Cutting a C₂₂H₁₆ dianion with four hexagons into fragments: lower bounds in the Hubbard model

The neutral parent is C₂₂H₁₆, with the SMILES C=C1C=CC2=CC3=CC=CC(=CC4=CC=CC=C4)C3=CC2=C1. Its 22 carbons, numbered in that order, have one π orbital each, and the 25 bonds are 1–2–…–18, 19–20–21–22, 2–22, 5–21, 7–19, 11–19 and 13–18. The Hamiltonian is H = −t Σ hᵢⱼ + U Σ nᵢ↑nᵢ↓, where hᵢⱼ = Σσ (c†ᵢσ cⱼσ + h.c.) hops along a bond. Here t = 1 and U = 12, so energies are in units of t.

We bound E₀, the lowest energy of this finite lattice model with 24 π electrons, using interacting pieces of at most six atoms.

Bounds are rounded outwards (lower ones down, upper ones up, after a tiny safety margin that can shift even round values). Gaps and percentages come from the printed numbers.

From above, the best determinant found, with Sᶻ = 3, gives 17.517 and a matrix-product state of bond dimension 300 gives E₀ ≤ 14.742, with a hopping energy of −13.7. For a lower bound, put xᵢ = nᵢ − 1 and qᵢ = xᵢ²/2. Since Σxᵢ = 2, the on-site terms equal 12Σqᵢ + 12, and any multiple μ(Σxᵢ − 2) can be subtracted. If H is cut into pieces, E₀ is at least the sum of their lowest eigenvalues, each taken over all electron numbers N and spins S (Anderson's bound).

Start with the bonds. Each term is shared equally among those of the 25 pieces that contain it. Here μ = 5.4, which leaves a constant of 22.8. Like pieces share a row.

piece | how many | N, S | energy ≥
−h₁₂ + 12q₁ + 4q₂ − 5.4x₁ − 1.8x₂ | 1 | 3, 1/2 | −0.620
−h₂₃ + 4q₂ + 6q₃ − 1.8x₂ − 2.7x₃ | 14 | 3, 1/2 | −0.752
−h₃₄ + 6(q₃ + q₄) − 2.7(x₃ + x₄) | 7 | 3, 1/2 | −0.701
−h₅,₂₁ + 4(q₅ + q₂₁) − 1.8(x₅ + x₂₁) | 3 | 2, 0 | −0.829

So E₀ ≥ 22.8 − 0.620 − 14×0.752 − 7×0.701 − 3×0.829 = 4.258. The pieces' ground states disagree: ⟨q₅⟩ is 0.073 in {5, 21} but 0.262 in {5, 6} (the symmetry-averaged trial state has 0.088). Moving a little of a term to the piece where it contributes the higher energy raises the sum.

The next table tunes the shares, then adds a free-electron piece that spans the whole graph (its minimum is −Σ|one-electron levels|), and then lets overlapping pieces trade terms Sᵢ·Sⱼ, xᵢxⱼ and longer hops that cancel in the sum. Each entry has its own tuned μ. A piece that lies inside a larger one is dropped. A linking piece is a bond that those rings miss, with its neighbours if that makes at most six.

pieces | how many | atoms in each | equal | tuned | free piece | trades | gap/hopping energy | seconds
bonds | 25 | 2 | 5.11 | 5.20 | 5.51 | 5.51 | 67% | 3.4
stars (an atom and its neighbours) | 21 | 3–4 | 10.96 | 12.46 | 12.46 | 12.47 | 17% | 9.1
connected triples | 35 | 3 | 10.01 | 10.83 | 10.83 | 10.86 | 28% | 10
hexagons with linking pieces | 7 | 4–6 | 12.56 | 13.28 | 13.28 | 13.35 | 10% | 22
connected sets of four | 54 | 4 | 10.74 | 12.68 | 12.68 | 12.80 | 14% | 140
bonds with all their neighbours | 24 | 4–6 | 11.61 | 13.18 | 13.18 | 13.31 | 10% | 75

For the hexagons with linking pieces, the three steps remove 33%, 0% and 3% of the equal shares' gap.

Here is a whole certificate on the hexagons with linking pieces, with the shares from the column “tuned” rounded. Here μ = 4.2, which leaves a constant of 20.4. A piece's slack is its mean in the trial state less its bound.

piece | copies | N, S | energy ≥ | slack
−h₁₂ − 0.5(h₂₃ + h₂,₂₂) + 12q₁ + 8.3q₂ + 2.5q₃ + 2.1q₂₂ − 4.2x₁ − 3.1x₂ − x₃ − 0.8x₂₂ | 1 | 5, 1/2 | −0.592 | 0.116
−0.5(h₂₃ + h₂,₂₂ + h₅,₂₁) − (h₃₄ + h₄₅ + h₂₁,₂₂) + 3.7q₂ + 9.5q₃ + 12q₄ + 6.1q₅ + 6.2q₂₁ + 9.9q₂₂ − 1.1x₂ − 3.2x₃ − 4.2x₄ − 2.2x₅ − 2.4x₂₁ − 3.4x₂₂ | 1 | 6, 0 | −1.340 | 0.314
−(h₅₆ + h₆₇ + h₁₉,₂₀ + h₂₀,₂₁) − 0.5h₅,₂₁ − 0.6h₇,₁₉ + 5.9q₅ + 12(q₆ + q₂₀) + 6q₇ + 6.5q₁₉ + 5.8q₂₁ − 2x₅ − 4.2(x₆ + x₂₀) − 1.8(x₇ + x₂₁) − 2.3x₁₉ | 1 | 6, 0 | −1.599 | 0.466
−(h₇₈ + h₈₉ + h₉,₁₀) − 0.4h₇,₁₉ − 0.6h₁₀,₁₁ − 0.5h₁₁,₁₉ + 6q₇ + 12(q₈ + q₉) + 9.6q₁₀ + 4.5q₁₁ + 3.5q₁₉ − 2.4x₇ − 4.2(x₈ + x₉) − 3.5x₁₀ − 1.6x₁₁ − 1.2x₁₉ | 1 | 7, 1/2 | −1.289 | 0.272
−0.4h₁₀,₁₁ − 0.7h₁₁,₁₂ − 0.5h₁₁,₁₉ − 0.3h₁₂,₁₃ + 2.4q₁₀ + 6.2q₁₁ + 5.7q₁₂ + 1.2q₁₃ + 2q₁₉ − 0.7(x₁₀ + x₁₉) − 2.1x₁₁ − 2x₁₂ − 0.4x₁₃ | 1 | 5, 1/2 | −0.603 | 0.182
−0.3h₁₁,₁₂ − 0.7h₁₂,₁₃ − 0.4(h₁₃,₁₄ + h₁₃,₁₈) + 1.3q₁₁ + 6.3q₁₂ + 6.2q₁₃ + 2(q₁₄ + q₁₈) − 0.5x₁₁ − 2.2x₁₂ − 2x₁₃ − 0.7(x₁₄ + x₁₈) | 1 | 5, 1/2 | −0.521 | 0.135
−0.6(h₁₃,₁₄ + h₁₃,₁₈) − (h₁₄,₁₅ + h₁₅,₁₆ + h₁₆,₁₇ + h₁₇,₁₈) + 4.6q₁₃ + 10(q₁₄ + q₁₈) + 12(q₁₅ + q₁₆ + q₁₇) − 1.8x₁₃ − 3.5(x₁₄ + x₁₈) − 4.2(x₁₅ + x₁₆ + x₁₇) | 1 | 6, 0 | −1.274 | 0.074

So E₀ ≥ 20.4 − 0.592 − 1.340 − 1.599 − 1.289 − 0.603 − 0.521 − 1.274 = 13.182. The slacks add up to 1.559, which is this certificate's gap up to rounding, and 30% of that lies in the piece on {5, 6, 7, 19, 20, 21}. The best entry in the table of all the cuts gives 13.35 ≤ E₀ ≤ 14.742.